Cluster expansion of a lattice gas on the checkerboard lattice: how to share the energy among clusters

The infinite checkerboard lattice consists of the integer points (x, y) with x + y odd, with metric R² = x² + y². Only symmetries that also keep the grid of points with x and y both even count. Each site has an occupation n = 0 or 1, and H = Σ V nᵢnⱼ + Σ W nᵢnⱼnₖ + Σ Y nᵢnⱼnₖnₗ − Σ μ nᵢ, counting each pair once, with couplings labelled by symmetry class. W acts on every image of the right triangle (−1,0), (1,0), (0,1) (2 per site). Y acts on every image of the square (1,0), (0,1), (2,1), (1,2) (1/2 per site).

class | R² | example | pairs per site
1 | 2 | (1,0) to (0,1) | 2
2 | 4 | (−1,0) to (1,0) | 1

Bound the ground-state energy per site, E₀, for (V₁, V₂, W, Y, μ) = (3, 1, −1, −1, 8), (4, 1, −1, 1, 14) and (5, 2, 1, 1, 25).

With spatial averages θ = ⟨n⟩, P = ⟨nᵢnⱼ⟩, T = ⟨nᵢnⱼnₖ⟩ and U = ⟨nᵢnⱼnₖnₗ⟩, the energy per site is E = 2V₁P₁ + V₂P₂ + 2WT + (1/2)YU − μθ. If a cluster's energy ε averages to E over its symmetry images, then E₀ ≥ min ε. Equal shares divide each coefficient by the number of such terms in the cluster. Optimized shares, from a linear program, move weight between terms that are congruent under the lattice's symmetries. Consistent marginals also allow differences of congruent products that are not in H, which average to zero too. Every bound is checked exactly on all states. The clusters need not be nested, and a site's letter also stands for its value.

sites | cluster | terms in θ, P₁, P₂, T, U | states up to symmetry
8 | a (0,−1), b (−1,0), c (1,0), d (0,1), e (2,1), f (1,2), g (3,2), k (2,3) | 8, 10, 4, 8, 1 | 76
9 | a (1,−2), b (0,−1), c (2,−1), d (−1,0), e (1,0), f (3,0), g (0,1), k (2,1), l (1,2) | 9, 12, 4, 8, 2 | 168
12 | a (0,−1), b (2,−1), c (−1,0), d (1,0), e (3,0), f (0,1), g (2,1), k (−1,2), l (1,2), m (3,2), o (0,3), p (2,3) | 12, 16, 8, 16, 1 | 570

For (3, 1, −1, −1, 8), take particles only where x ≡ 0 mod 2 (2-site cell). Its moments (θ, P₁, P₂, T, U) are (1/2, 0, 1/2, 0, 0), so E₀ ≤ −7/2. The table gives a lowest state of each cluster under equal shares, and its lower bounds. Gaps, in brackets, are relative to the ordering energy (a uniformly random configuration’s energy minus this one’s), −81/32 + 7/2 = 31/32. Consistent marginals gain nothing over optimized shares on these clusters.

sites | lowest state | equal | optimized
8 | 11011011 | −18/5 (10%) | −7/2
9 | 100111001 | −71/18 (46%) | −7/2
12 | 111010010111 | −23/6 (34%) | −7/2

So E₀ = −7/2. On 8 sites equal shares pick 11011011, which, averaged over the cluster's symmetries, gives ⟨cd⟩ = 0 but ⟨ab⟩ = 1, although these are congruent.

For (4, 1, −1, 1, 14), take vacancies only where y ≡ 0 mod 4 (4-site cell). Its moments are (3/4, 1/2, 3/4, 1/2, 0), so E₀ ≤ −27/4. Gaps, in brackets, are relative to the ordering energy, −159/32 + 27/4 = 57/32. Consistent marginals gain nothing over optimized shares on these clusters.

sites | lowest state | equal | optimized
8 | 11011011 | −73/10 (31%) | −27/4
9 | 100111001 | −131/18 (30%) | −27/4
12 | 111011110111 | −23/3 (51%) | −27/4

So E₀ = −27/4.

For (5, 2, 1, 1, 25), take vacancies only at (1,0), with periods (2,2), (2,−2) (4-site √2×√2 cell). Its moments are (3/4, 1/2, 1/2, 1/4, 0), so E₀ ≤ −49/4. Gaps, in brackets, are relative to the ordering energy, −295/32 + 49/4 = 97/32. Consistent marginals gain nothing over optimized shares on these clusters.

sites | lowest state | equal | optimized
8 | 11011011 | −53/4 (33%) | −49/4
9 | 111101111 | −253/18 (60%) | −49/4
12 | 111011110111 | −43/3 (69%) | −49/4

So E₀ = −49/4.

The linear programs for the two largest clusters took 0.08 s on 9 sites and 0.3 s on 12 sites.